Relaxation rate of a facilitated spin chain with a softened constraint

In equilibrium the sites of an infinite chain independently hold 0 or 1, with probabilities 2/3 and 1/3. Site i is redrawn at rate 1 if at least one of the sets {i − 1, i + 1}, {i − 1, i + 2} and {i + 1, i + 2} holds only 1's, and at rate 1/10 otherwise. Bound the generator's gap Δ.

All bounds are rounded outwards (lower ones down, upper ones up). The percentage width comes from the printed bounds, as does the percentage after “at least”, which is rounded down.

Minus the generator is H = Σhᵢ, where hᵢ = g(1 − average over site i), and the rate g depends on the context, which is written with a dot for that site. Comparison with independent sites gives Δ ≥ 1/10.

On 2 free sites (in parentheses) between fixed ones, the nonzero blocks of H are
0(00,01,10,11)00: [[2,−1,−1,0], [−2,3,0,−1], [−2,0,3,−1], [0,−2,−2,4]]/30, eigenvalues 0, 1/10 (×2), 1/5
0(00,01,10,11)01 (and 1 more with this spectrum): [[2,−1,−1,0], [−2,3,0,−1], [−2,0,12,−10], [0,−2,−20,22]]/30, characteristic polynomial x(10x − 1)(50x² − 60x + 7), eigenvalues 0, 1/10, (6 − √22)/10, (6 + √22)/10
0(00,01,10,11)10 (and 1 more with this spectrum): [[2,−1,−1,0], [−2,12,0,−10], [−2,0,12,−10], [0,−20,−20,40]]/30, characteristic polynomial x(5x − 2)(5x² − 9x + 1), eigenvalues 0, (9 − √61)/10, 2/5, (9 + √61)/10
0(00,01,10,11)11 (and 1 more with this spectrum): [[11,−10,−1,0], [−20,30,0,−10], [−2,0,12,−10], [0,−20,−20,40]]/30, characteristic polynomial x(x − 1)(10x² − 21x + 5), eigenvalues 0, (21 − √241)/20, 1, (21 + √241)/20
1(00,01,10,11)11: [[2,−1,−1,0], [−2,3,0,−1], [−2,0,3,−1], [0,−2,−2,4]]/3, eigenvalues 0, 1 (×2), 2

On 3 free sites, the slowest blocks of H are
0(000,001,010,011,100,101,110,111)00: [[3,−1,−1,0,−1,0,0,0], [−2,4,0,−1,0,−1,0,0], [−2,0,4,−1,0,0,−1,0], [0,−2,−2,14,0,0,0,−10], [−2,0,0,0,4,−1,−1,0], [0,−2,0,0,−2,14,0,−10], [0,0,−2,0,−2,0,5,−1], [0,0,0,−20,0,−20,−2,42]]/30, characteristic polynomial x(10x − 1)(5x − 1)(50x² − 30x + 3)(500x³ − 1050x² + 320x − 23), eigenvalues 0, 1/10, 0.109, (3 − √3)/10, 1/5, …
1(000,001,010,011,100,101,110,111)00: [[3,−1,−1,0,−1,0,0,0], [−2,13,0,−1,0,−10,0,0], [−2,0,13,−1,0,0,−10,0], [0,−2,−2,14,0,0,0,−10], [−2,0,0,0,4,−1,−1,0], [0,−20,0,0,−2,32,0,−10], [0,0,−20,0,−2,0,23,−1], [0,0,0,−20,0,−20,−2,42]]/30, eigenvalues 0, 1/10, 0.124, 0.162, 0.350, …

A short certificate, checked exactly, is M = 0.2{h₁,h₂} + 0.35{h₂,h₃} + 0.3{h₃,h₄} + 0.15{h₄,h₅} + 0.44{h₁,h₃} + 0.3{h₂,h₄} + 0.26{h₃,h₅} + 0.4{h₁,h₄} + 0.6{h₂,h₅} + {h₁,h₅} + ΣᵢΣ_P aᵢ(P) g(P) Pᵢ ≥ 0, where h = Σg(P) P, with one projector P for each context:
context | g | a₁, a₂, a₃, a₄, a₅ | g − Σa
0·00 | 1/10 | 0, 0, 0, 0, 0 | 0.1
0·01 | 1/10 | 0, 0.05, −0.03, −0.03, 0.01 | 0.1
0·10 | 1/10 | 0.05, 0, −0.1, 0, 0.05 | 0.1
0·11 | 1 | 0.18, 0.2, 0.3, 0.16, 0.06 | 0.1
1·00 | 1/10 | 0.01, 0, −0.02, 0, 0.01 | 0.1
1·01 | 1 | 0.14, 0.2, 0.3, 0.15, 0.11 | 0.1
1·10 | 1 | 0.02, 0.16, 0.5, 0.15, 0.07 | 0.1
1·11 | 1 | 0.1, 0.05, 0.4, 0.2, 0.15 | 0.1
The anticommutators have total weight 1 at each distance up to 4, as in H², and farther terms commute and have products ≥ 0. So the translates of M add up to at most H² − 0.1H, and Δ ≥ 0.1.

Upper bounds. A test function Σₓe^(ikx)uₓ gives Δ ≤ f/S, its Dirichlet form over its variance, per site. Below, [w] is 1 where the string w occurs and 0 elsewhere. For u = [000] at k = 0, f sums probability × rate × |change|² over one direction of each move that contributes: 00(1→0)00 16/243 × 1/15 × 9; 00(1→0)01 8/243 × 1/15 × 4; 00(1→0)10 8/243 × 1/15 × 1; 00(1→0)11 4/243 × 2/3 × 1; 10(1→0)00 8/243 × 1/15 × 4; 10(1→0)01 4/243 × 1/15 × 1; 1(1→0)00 4/81 × 1/15 × 1. S is the Fourier sum of the covariances at all distances, and both come from unrounded values. The best few distinct bounds from each length of string, with k the best multiple of π/2 or π/3 for each u:
u | mean | covariance at distance 0, 1, … | k | S | f | Δ ≤
[0] | 2/3 | 2/9 | 0 | 2/9 | 2/27 | 1/3
[00] | 4/9 | 20/81, 8/81 | 0 | 4/9 | 32/405 | 8/45
[01] | 2/9 | 14/81, −4/81 | π | 22/81 | 46/405 | 23/55
[000] | 8/27 | 152/729, 80/729, 32/729 | 0 | 376/729 | 272/3645 | 34/235
[100] | 4/27 | 92/729, −16/729, −16/729 | π/2 | 124/729 | 32/729 | 8/31
[0000] | 16/81 | 1040/6561, 608/6561, 320/6561, 128/6561 | 0 | 3152/6561 | 0.0749 | 0.156
[00000] | 32/243 | 0.114, 0.0704, 0.0412, 0.0217, … | 0 | 0.398 | 0.0684 | 0.172
[000000] | 64/729 | 0.0801, 0.0508, 0.0313, 0.0183, … | 0 | 0.308 | 0.0587 | 0.191
Optimizing u on 2, 3, 7, 9 sites (2, 4, 64, 256 parameters, 0.7 s) gives Δ ≤ 0.175, 0.1406, 0.13392, 0.13386 at k = 0.

Lower bounds. Let εₘ be the least nonzero level of m consecutive terms with the worst fixed boundary. Terms more than 2 apart commute, so their products are ≥ 0, and ‖h‖ ≤ 1. Squaring the block and adding its translates, as Knabe did, then gives Δ ≥ (mεₘ − 2²)/(m − 2), which no length below makes positive. More flexibly, a semidefinite program makes Σᵢⱼhᵢhⱼ/(m − |i − j|) − γΣhᵢ/m + Y⊗1 − 1⊗Y ≥ 0 on the block, where Y acts on the excited states of m − 1 terms, within each class of strings that they connect. Over all translates Y cancels and only distant products are missing, so H² ≥ γH and Δ ≥ γ.
m | largest matrix | εₘ ≥ | that boundary | unknowns in Y | γ | seconds
3 | 8 | 1/10 | 0…00 | 48 | 0.0157 | 0.05
4 | 16 | 1/10 | 0…00 | 224 | 0.123 | 0.09
5 | 32 | 1/10 | 0…00 | 960 | 0.1327 | 0.6
6 | 64 | 1/10 | 0…00 | 3968 | 0.13360 | 13
7 | 128 | 0.099999 | 0…00 | – | not run | 0.09
8 | 256 | 0.099999 | 0…00 | – | not run | 0.4

What mattered at m = 5. Each version of that inequality is limited by a worst block state (uncertified), whose products at distance 0, 1, … add up to about the best γ, in units of its energy. With Y = 0 it has 78, 6, 14, 1, 1% of its energy on successive terms, whereas Y forces equal shares.
version | % of its energy in the leading contexts | products by distance | γ
Y = 0 | 0·00: 36, 0·11: 20, 0·10: 19, 0·01: 12, the rest: 13 | 0.3865, −0.0953, −0.2605, 0.0121, 0.0076 | 0.0503
no products beyond distance 2 | 0·00: 49, 0·01: 14, 1·00: 12, 0·10: 11, the rest: 14 | 0.229, −0.049, −0.067 | 0.113
full | 0·00: 58, 0·01: 14, 1·00: 9, 0·10: 9, the rest: 10 | 0.193, −0.035, −0.036, 0.007, 0.004 | 0.1327

So 0.13360 ≤ Δ ≤ 0.13386, a width of 0.19% of the upper bound. The level ε₈ ≤ 0.100001, with ≈0, ≈0, ≈0, ≈0, ≈0, ≈0, ≈0, 100% of its energy on successive terms (averaged over its degenerate states), lies at least 25% below Δ: the ends put it inside the bulk gap.